Proving Temple's hypothesis for ¹Σ⁺, ³Σ⁺ and ³Π in BHe₂⁷⁺ (line, R = 0.5 bohr)

Two electrons move in the continuum around fixed nuclei: B, He(1) and He(2) lie on a line in that order, with spacing R, where R = 0.5. In atomic units Ĥ = h₁ + h₂ + 1/r₁₂, with h = −∇²/2 − 5/r_B − 2/r_He(1) − 2/r_He(2). Energies omit the nuclear repulsion, 4/0.5 + 10/0.5 + 10/1 = 38. The point group is C∞v, of whose rotations about the z axis only multiples of 45° are used to sort the states. In each of the sectors ¹Σ⁺ (totally symmetric), ³Σ⁺ and ³Π (transforming like x), the levels are E₀ ≤ E₁ ≤ …, with each multiplet counted once. How much repulsion must a bound on E₁ keep for Temple's inequality to bound E₀?

Bounds are rounded outwards (lower ones and ρ down, upper ones up). Gaps and widths come from the printed numbers, and the gaps are rounded up.

For a normalized ψ of K symmetrized correlated Gaussians, λ = ⟨Ĥ⟩ is an upper bound and r = (Ĥ − λ)ψ is the residual. If λ < ρ ≤ E₁, then (Ĥ − E₀)(Ĥ − ρ) ≥ 0, which gives Temple's E₀ ≥ λ − ‖r‖²/(ρ − λ). Even with half its kinetic energy, h is certified to stay above −33. So with T the electrons' kinetic energy and any s > 0, Ĥ + c ≥ (T + s)/2 for c = 66 + s/2. Dividing the product by Ĥ + c discounts the residual's short wavelengths, and gives the weighted bound E₀ ≥ λ − μ(ρ + c)/(ρ − λ) for a certified μ ≥ 2⟨r|(T + s)⁻¹|r⟩. Both norms are rounded up far enough to cover the rounding of λ.

The states of h below −1.93 are counted by the eigenvalues above 1 of its Birman–Schwinger kernel. Expanding that in 1950 Sturmians, with a bound on the rest, shows that eigenvalue number 31 is at most 0.975, so there are only 30: 10×σ + 6×π + 3×δ + φ. Gaussian orbitals |i⟩ approximate those, and 3×σ + 2×π more, marked °, allow for correlation. Bounds on their residuals prove h ≥ Σ eᵢ|i⟩⟨i| − 1.93(1 − P), where P projects on all 37. These are the main ones used below, with their radius about the centre of charge, their mean inverse distance from each kind of centre (which shows where they sit) and their e:

orbital | √⟨r²⟩ | ⟨1/r_B⟩ | ⟨1/r_He(1)⟩ | ⟨1/r_He(2)⟩ | e
1σ | 0.435 | 4.85 | 2.30 | 1.11 | −18.783
2σ | 0.629 | 1.87 | 2.66 | 2.35 | −11.190
1π | 0.824 | 1.53 | 1.48 | 1.06 | −7.522
3σ | 1.09 | 1.39 | 1.35 | 1.04 | −6.537
4σ | 1.1 | 1.39 | 1.30 | 1.59 | −5.676
5σ | 1.5 | 0.91 | 1.00 | 0.92 | −4.567
2π | 1.3 | 0.98 | 1.00 | 1.02 | −4.565
3π | 1.8 | 0.77 | 0.76 | 0.62 | −3.699
6σ | 2.2 | 0.70 | 0.69 | 0.56 | −3.305
7σ | 2.2 | 0.67 | 0.65 | 0.75 | −2.938
4π | 2.0 | 0.59 | 0.59 | 0.61 | −2.612
5π | 2.5 | 0.55 | 0.55 | 0.56 | −2.539
10σ | 3.6 | 0.42 | 0.42 | 0.36 | −1.997
11σ° | 1.3 | 3.02 | 1.87 | 2.22 | −1.274
7π° | 1.3 | 1.77 | 1.69 | 1.24 | −0.653
8π° | 1.4 | 2.02 | 1.67 | 0.96 | −0.160
13σ° | 1.4 | 3.05 | 2.09 | 1.20 | 0.454

Without repulsion a configuration has its bare energy, the sum of its e. A state with an electron outside P is only known to lie above −18.783 − 1.93 = −20.713, a ceiling on every bound from these orbitals. Bazley's projection restores part of the repulsion: by Cauchy–Schwarz, 1/r₁₂ is at least the operator that is (Q r₁₂ Q)⁻¹ on a set Q of configurations and 0 elsewhere, so that replacement lowers every level. A bound is set either by an eigenvalue of the matrix inside Q or by something left outside. Q starts from the lowest two configurations. Each later step adds the lowest one outside if that holds the bound down, and otherwise the one that gains most at that step. The first few give a certificate: with their bare energies D on a diagonal and a rounded matrix M ≥ Q r₁₂ Q, completing squares in D + M⁻¹ − x leaves as many negative ones as there are eigenvalues below x. That is done with the exact M⁻¹ and shown rounded, without terms under 0.0005, and rounding M and x can leave it a little below the table's row for the same configurations. The conclusions use each table's last row, and not these short certificates. Each table also shows how far below λ the two bounds on E₀ fall with that ρ, rounded up.

¹Σ⁺ has 13·14/2 (σ⊗σ) + 8·9/2 (π⊗π) + 3·4/2 (δ⊗δ) + 1·2/2 (φ⊗φ) = 134 configurations. With K = 256 (66 s), λ = −34.6565881, ‖r‖² = 2.41, s = 20, c = 76 and μ = 4.46×10⁻⁶.

added to Q | its bare energy | ρ set by | ρ | ρ − λ | Temple gap | weighted gap
nothing |  | 1σ 2σ | −29.973 | 4.6835881 | 0.515 | 0.0000439
(1σ)² | −18.783 − 18.783 = −37.566 | 1σ 2σ | −29.973 | 4.6835881 | 0.515 | 0.0000439
1σ 2σ | −18.783 − 11.190 = −29.973 | Q's matrix | −28.542 | 6.1145881 | 0.395 | 0.0000347
1σ 4σ | −18.783 − 5.676 = −24.459 | Q's matrix | −28.481 | 6.1755881 | 0.391 | 0.0000344
1σ 3σ | −18.783 − 6.537 = −25.320 | Q's matrix | −28.455 | 6.2015881 | 0.389 | 0.0000342
1σ 11σ° | −18.783 − 1.274 = −20.057 | Q's matrix | −28.431 | 6.2255881 | 0.388 | 0.0000341
1σ 7σ | −18.783 − 2.938 = −21.721 | Q's matrix | −28.403 | 6.2535881 | 0.386 | 0.0000340
all 134 |  | Q's matrix | −28.282 | 6.3745881 | 0.379 | 0.0000334

Dropping the repulsion already gives ρ > λ. For the first three, with x = −28.483:

rows of M | rows of M⁻¹, to four decimals | diagonal of D + M⁻¹ − x
0.445  −0.097  −0.057 | 2.3479  0.3572  0.1783 | −6.7351
−0.097  0.727  −0.179 | 0.3572  1.4868  0.2583 | −0.0032
−0.057  −0.179  1.109 | 0.1783  0.2583  0.9526 | 4.9766

The quadratic form is about −6.735(v₁ − 0.053v₂ − 0.026v₃)² + 4.981(v₃ + 0.054v₂)² + 0.0013v₂². Outside Q nothing is below 1σ 3σ at −25.320, so E₁ ≥ −28.483, against the table's −28.481.

³Σ⁺ has 13·12/2 (σ⊗σ) + 8·7/2 (π⊗π) + 3·2/2 (δ⊗δ) = 109 configurations. With K = 256 (58 s), λ = −28.620764, ‖r‖² = 2.26, s = 20, c = 76 and μ = 1.58×10⁻⁵.

added to Q | its bare energy | ρ set by | ρ | ρ − λ | Temple gap | weighted gap
nothing |  | 1σ 3σ | −25.320 | 3.300764 | 0.685 | 0.000243
1σ 2σ | −18.783 − 11.190 = −29.973 | 1σ 3σ | −25.320 | 3.300764 | 0.685 | 0.000243
1σ 3σ | −18.783 − 6.537 = −25.320 | 1σ 4σ | −24.459 | 4.161764 | 0.544 | 0.000196
1σ 4σ | −18.783 − 5.676 = −24.459 | Q's matrix | −24.336 | 4.284764 | 0.528 | 0.000191
1σ 6σ | −18.783 − 3.305 = −22.088 | Q's matrix | −24.307 | 4.313764 | 0.524 | 0.000190
1σ 13σ° | −18.783 + 0.454 = −18.329 | Q's matrix | −24.289 | 4.331764 | 0.522 | 0.000189
1σ 10σ | −18.783 − 1.997 = −20.780 | Q's matrix | −24.268 | 4.352764 | 0.520 | 0.000188
all 109 |  | Q's matrix | −24.213 | 4.407764 | 0.513 | 0.000186

Dropping the repulsion already gives ρ > λ. For the first three, with x = −24.337:

rows of M | rows of M⁻¹, to four decimals | diagonal of D + M⁻¹ − x
0.841  −0.113  −0.141 | 1.2323  0.1321  0.1522 | −4.4037
−0.113  1.036  0.016 | 0.1321  0.9796  0.0026 | −0.0034
−0.141  0.016  1.128 | 0.1522  0.0026  0.9055 | 0.7835

The quadratic form is about −4.404(v₁ − 0.030v₂ − 0.035v₃)² + 0.789(v₃ + 0.009v₂)² + 0.0005v₂². Outside Q nothing is below 1σ 5σ at −23.350, so E₁ ≥ −24.337, against the table's −24.336.

³Π has 13·8 (σ⊗π) + 8·3 (π⊗δ) + 3·1 (δ⊗φ) = 131 configurations. With K = 256 (91 s), λ = −24.992804, ‖r‖² = 3.19, s = 20, c = 76 and μ = 3.67×10⁻⁵. This ψ also reaches ³Φ, which Bazley's bound puts above −20.738.

added to Q | its bare energy | ρ set by | ρ | ρ − λ | Temple gap | weighted gap
nothing |  | 1σ 2π | −23.348 | 1.644804 | 1.94 | 0.001175
1σ 1π | −18.783 − 7.522 = −26.305 | 1σ 2π | −23.348 | 1.644804 | 1.94 | 0.001175
1σ 2π | −18.783 − 4.565 = −23.348 | Q's matrix | −22.551 | 2.441804 | 1.31 | 0.000804
1σ 5π | −18.783 − 2.539 = −21.322 | Q's matrix | −22.528 | 2.464804 | 1.30 | 0.000797
1σ 7π° | −18.783 − 0.653 = −19.436 | Q's matrix | −22.497 | 2.495804 | 1.28 | 0.000787
1σ 4π | −18.783 − 2.612 = −21.395 | Q's matrix | −22.490 | 2.502804 | 1.28 | 0.000785
1σ 8π° | −18.783 − 0.160 = −18.943 | Q's matrix | −22.487 | 2.505804 | 1.28 | 0.000784
all 131 |  | Q's matrix | −22.471 | 2.521804 | 1.27 | 0.000780

Dropping the repulsion already gives ρ > λ. For the first three, with x = −22.529:

rows of M | rows of M⁻¹, to four decimals | diagonal of D + M⁻¹ − x
0.873  −0.112  −0.035 | 1.1609  0.1104  0.0324 | −2.6151
−0.112  1.275  −0.331 | 0.1104  0.8241  0.1160 | 0.0051
−0.035  −0.331  2.384 | 0.0324  0.1160  0.4361 | 1.6431

The quadratic form is about −2.615(v₁ − 0.042v₂ − 0.012v₃)² + 1.643(v₃ + 0.071v₂)² + 0.0014v₂². Outside Q nothing is below 1σ 3π at −22.482, so E₁ ≥ −22.529, against the table's −22.528.

Below, E₀ is enclosed by λ and the smallest gap. Separate Ritz calculations bound E₁ from above. The width of E₀'s enclosure is given relative to the ionization energy (the ion's ground energy, from a separate trial function, less this level's upper bound: −18.781 + 34.656 = 15.875 for ¹Σ⁺, −18.781 + 28.620 = 9.839 for ³Σ⁺, −18.781 + 24.992 = 6.211 for ³Π).

sector | leading configurations of E₀ → E₁ (uncertified) | E₀ | width | E₁ | E₁ − E₀
¹Σ⁺ | (1σ)² (98%) → 1σ 2σ (97%) | [−34.6566215, −34.6565881] | 0.00021% | [−28.282, −28.116] | [6.374, 6.541]
³Σ⁺ | 1σ 2σ (over 99%) → 1σ 3σ (98%) | [−28.620950, −28.620764] | 0.0019% | [−24.213, −24.184] | [4.407, 4.437]
³Π | 1σ 1π (99%) → 1σ 2π (97%) | [−24.993584, −24.992804] | 0.013% | [−22.471, −22.435] | [2.521, 2.559]

The second Ritz value of ψ's Gaussians, −24.158 in ³Σ⁺ and −22.418 in ³Π, is above E₁ and would be a false ρ. The lowest triplet is ³Σ⁺, as the same methods give ³Π ≥ −24.993584, ³Δ ≥ −22.051, ³Φ ≥ −20.738 and at least −20.713 in every other sector.